Thermal correlation of the spin-½ anisotropic XY antiferromagnet in a field on the kagome lattice at T = 16

The infinite kagome lattice has sites A, B and C in each cell (x,y). The bonds are A–B, A–B(−1,0), A–C, A–C(0,−1), B–C, B–C(1,−1) and their translates, where a bare letter means cell 0. Each site has Pauli matrices X, Y, Z, and H is the sum of 2 XᵢXⱼ + YᵢYⱼ over bonds and −Zᵢ over sites. Bound ⟨X₁X₂⟩, where spin 1 is on A and spin 2 is on B, in any equilibrium state at temperature T = 16 that has all of H's symmetries.

Bounds are rounded outwards (lower ones down, upper ones up), unless marked "about". Gaps come from the printed numbers.

In equilibrium no local operator a can lower the free energy, which gives the energy–entropy balance ⟨a†[H,a]⟩/T ≥ ⟨a†a⟩ ln(⟨a†a⟩/⟨aa†⟩). The right side is convex, and so at least its tangent (1 + t)⟨a†a⟩ − c⟨aa†⟩ whenever c ≥ eᵗ.

Number the nearby sites 3 = B(−1,0), 4 = C, 5 = C(0,−1), 6 = A(1,0), 7 = C(1,−1). Then [H, X₁] = −2iZ₁Y₂ − 2iZ₁Y₃ − 2iZ₁Y₄ − 2iZ₁Y₅ − 2iY₁ and [H, Z₁] = −4iY₁X₂ + 2iX₁Y₂ − 4iY₁X₃ + 2iX₁Y₃ − 4iY₁X₄ + 2iX₁Y₄ − 4iY₁X₅ + 2iX₁Y₅, and so on. Symmetry, with complex conjugation, reduces the averages needed below to m₁ = ⟨X₁X₂⟩, m₂ = ⟨Z₁⟩ and m₃ = ⟨Y₁Y₂⟩. Each inequality is scaled to whole numbers.

For a lower bound:
The positive operator (1 + X₂X₄)(1 + X₁X₄) gives 1 + 3m₁ ≥ 0.
So m₁ ≥ −1/3.

For an upper bound:
a = −iY₂ has ⟨a†a⟩ = 1, ⟨aa†⟩ = 1 and ⟨a†[H,a]⟩ = −16m₁ + 2m₂, and with t = 0, c = 1 gives −8m₁ + m₂ ≥ 0.
a = X₂ − iY₂ has ⟨a†a⟩ = 2 + 2m₂, ⟨aa†⟩ = 2 − 2m₂ and ⟨a†[H,a]⟩ = 4 − 16m₁ + 4m₂ − 8m₃, and with t = 1/4, c = 9/7 gives 9 − 28m₁ − 135m₂ − 14m₃ ≥ 0.
Added with weights 125, 1, these make 9 − 1028m₁ − 10m₂ − 14m₃ ≥ 0. As no m exceeds 1 in size, m₁ ≤ 33/1028, about 0.032.

Imposing this for every a on k connected sites, at 12 equally spaced t up to ±0.6875, with stationarity and positive density matrices on k + 1 sites, is a semidefinite program. Gaps are relative to the size of the last interval's midpoint, −0.107.
k | shapes of k sites | unknown averages | m₁ ≥ | m₁ ≤ | gap | time
1 | 1 | 4 | −1.000 | 0.010 | 944% | 0.1 s
2 | 1 | 23 | −0.304 | −0.057 | 231% | 0.2 s
3 | 3 | 139 | −0.138 | −0.076 | 58% | 5 s

At k = 3, the range is [−0.334, 0.980] without the balance inequalities, [−0.254, −0.075] with only the negative t, [−0.138, −0.069] with only the positive t, and [−0.141, −0.075] with four t up to ±0.5625. Leaving out stationarity gives [−0.138, −0.074]. At other temperatures, with the t spaced to suit, it is [−0.033, −0.027] at T = 64, [−0.068, −0.048] at T = 32, [−0.247, −0.099] at T = 8 and [−0.327, −0.108] at T = 4.